Periodic minorants for the fluxonium potential φ² + 16 cos φ − 8 cos 2φ

A Josephson junction shunted by an inductor, at half a flux quantum, has H = 4n² + V in units of its charging energy, with V = φ² + 16 cos φ − 8 cos 2φ. Here n = −i d/dφ, and φ runs over the whole line. Bound the two lowest levels, E₀ and E₁.

Bounds, including those on π² and E₁ − E₀, are rounded outwards (lower ones down, upper ones up). Gaps come from the printed numbers, and keep two significant digits.

Replacing the cosines by −24 leaves an oscillator of frequency 4, so E₀ ≥ −22.00 and E₁ ≥ −18.00. To do better, take a whole number M, put z = cos(φ/M), and keep the first J of the positive terms in φ² = M²[2(1 − z) + (1/3)(1 − z)² + (4/45)(1 − z)³ + …], for |φ| ≤ πM. Neumann cuts at ±πM only lower the levels, so in each parity the lesser of the inner level and the least V outside is a lower bound. With M = 2, V > 15.2 outside, as π² > 9.8, and J = 1 gives V ≥ −64z⁴ + 96z² − 8z − 16 inside. The inner problem's lowest even and odd states ψ have the sign of a factor G, so μₜ = ∫zᵗGψ dφ are moments of a positive measure (Handy and Bessis). Write (H − E)Gh(z) = GR, with primes for d/dz. Then ∫GRψ dφ = 0 is their recursion.
For E₀, with G = 1 and μ₀ = 1:
  R = (z² − 1)h″ + zh′ + (−64z⁴ + 96z² − 8z − 16 − E)h
  −64μₜ₊₄ + 96μₜ₊₂ − 8μₜ₊₁ + [(t + 4)(t − 4) − E]μₜ − t(t − 1)μₜ₋₂ = 0
  μ₄ = (−16 − E − 8μ₁ + 96μ₂)/64
  μ₅ = (−15μ₁ − Eμ₁ − 8μ₂ + 96μ₃)/64
  μ₆ = (−52 − 3E − 24μ₁ + 264μ₂ − 2Eμ₂ − 16μ₃)/128
At E = −7.6,
  h = z⁸ − 0.4z⁷ − 2z⁶ + 0.6z⁵ + 1.8z⁴ − 0.37z³ − 0.87z² + 0.092z + 0.2064
  h′ = 8z⁷ − 2.8z⁶ − 12z⁵ + 3z⁴ + 7.2z³ − 1.11z² − 1.74z + 0.092
  h″ = 56z⁶ − 16.8z⁵ − 60z⁴ + 12z³ + 21.6z² − 2.22z − 1.74
  R = −64z¹² + 25.6z¹¹ + 224z¹⁰ − 84.8z⁹ − 248.4z⁸ + 81.04z⁷ + 112.48z⁶ − 29.048z⁵ − 20.0896z⁴ + 3.57z³ + 1.3064z² − 0.112z + 0.00624
R is positive for −1 < z < 1, with minimum 0.0040 at z ≈ 0.0386. As h > 0 too, the local energy E + R/h exceeds E, and E₀ > −7.6 (Barta).
For E₁, with G = sin(φ/4) and μ₀ = 1:
  R = (z² − 1)h″ + (2z + 1)h′ + (−64z⁴ + 96z² − 8z − 15.75 − E)h
  −64μₜ₊₄ + 96μₜ₊₂ − 8μₜ₊₁ + [0.25(2t + 9)(2t − 7) − E]μₜ + tμₜ₋₁ − t(t − 1)μₜ₋₂ = 0
  μ₄ = (−63 − 4E − 32μ₁ + 384μ₂)/256
  μ₅ = (4 − 55μ₁ − 4Eμ₁ − 32μ₂ + 384μ₃)/256
  μ₆ = (−205 − 12E − 80μ₁ + 1074μ₂ − 8Eμ₂ − 64μ₃)/512
At E = −7.7,
  h = z⁸ − z⁷ − 2z⁶ + 1.6z⁵ + 2z⁴ − z³ − 1.06z² + 0.276z + 0.296
  h′ = 8z⁷ − 7z⁶ − 12z⁵ + 8z⁴ + 8z³ − 3z² − 2.12z + 0.276
  h″ = 56z⁶ − 42z⁵ − 60z⁴ + 32z³ + 24z² − 6z − 2.12
  R = −64z¹² + 64z¹¹ + 224z¹⁰ − 206.4z⁹ − 248.05z⁸ + 193.65z⁷ + 116.14z⁶ − 64.544z⁵ − 20.804z⁴ + 7.026z³ + 1.381z² − 0.1578z + 0.0132
R is positive for −1 < z < 1, with minimum 0.0094 at z ≈ 0.0449. Also h > 0, so E₁ > −7.7.

The table has the best bounds found for other M and J too, each with an exactly checked h. Diagonalization guides the choice of M, E and the highest moment, and the times leave out the lower orders run first. The gap is from E₀'s lower bound to its best upper bound, which is given below, relative to E₁ − E₀ ≈ 0.00129.

M | J | highest moment in either parity | E₀ ≥ | E₁ ≥ | gap | seconds
2 | 1 | 16 | −7.3 | −7.3 | 1400 | 0.3
2 | 2 | 20 | −6.00 | −6.00 | 420 | 0.4
3 | 1 | 24 | −6.28 | −6.28 | 640 | 0.6
3 | 3 | 32 | −5.482 | −5.481 | 18 | 1
4 | 4 | 48 | −5.45970 | −5.45840 | 0.45 | 5
5 | 8 | 56 | −5.45911929 | −5.45782628 | 4.2×10⁻⁴ | 10

For M = 3 and J = 3 the potential is −256z⁶ + 384z⁴ + 63.2z³ − 138.6z² − 74.4z + 29.8. Moments up to z⁸, z¹², z¹⁶, z²⁰, z²⁴ and z³² give E₀ ≥ −14.1, −7.8, −5.88, −5.533, −5.491 and −5.482.

From above, a Gaussian of variance v, and φ times it, have the energies
  1/v + v + 16 exp(−0.5v) − 8 exp(−2v)
  3/v + 3v + 16(1 − v) exp(−0.5v) − 8(1 − 4v) exp(−2v)

oscillator states of each parity | v | E₀ ≤ | E₁ ≤
1 | 2 | 8.24 | 2.64
4 | 0.7 | −4.86 | −4.85
12 | 0.5 | −5.459086 | −5.4578201
45 | 0.4 | −5.45911875 | −5.45782587

So the best bounds put the transition energy E₁ − E₀ in [0.00129247, 0.00129342].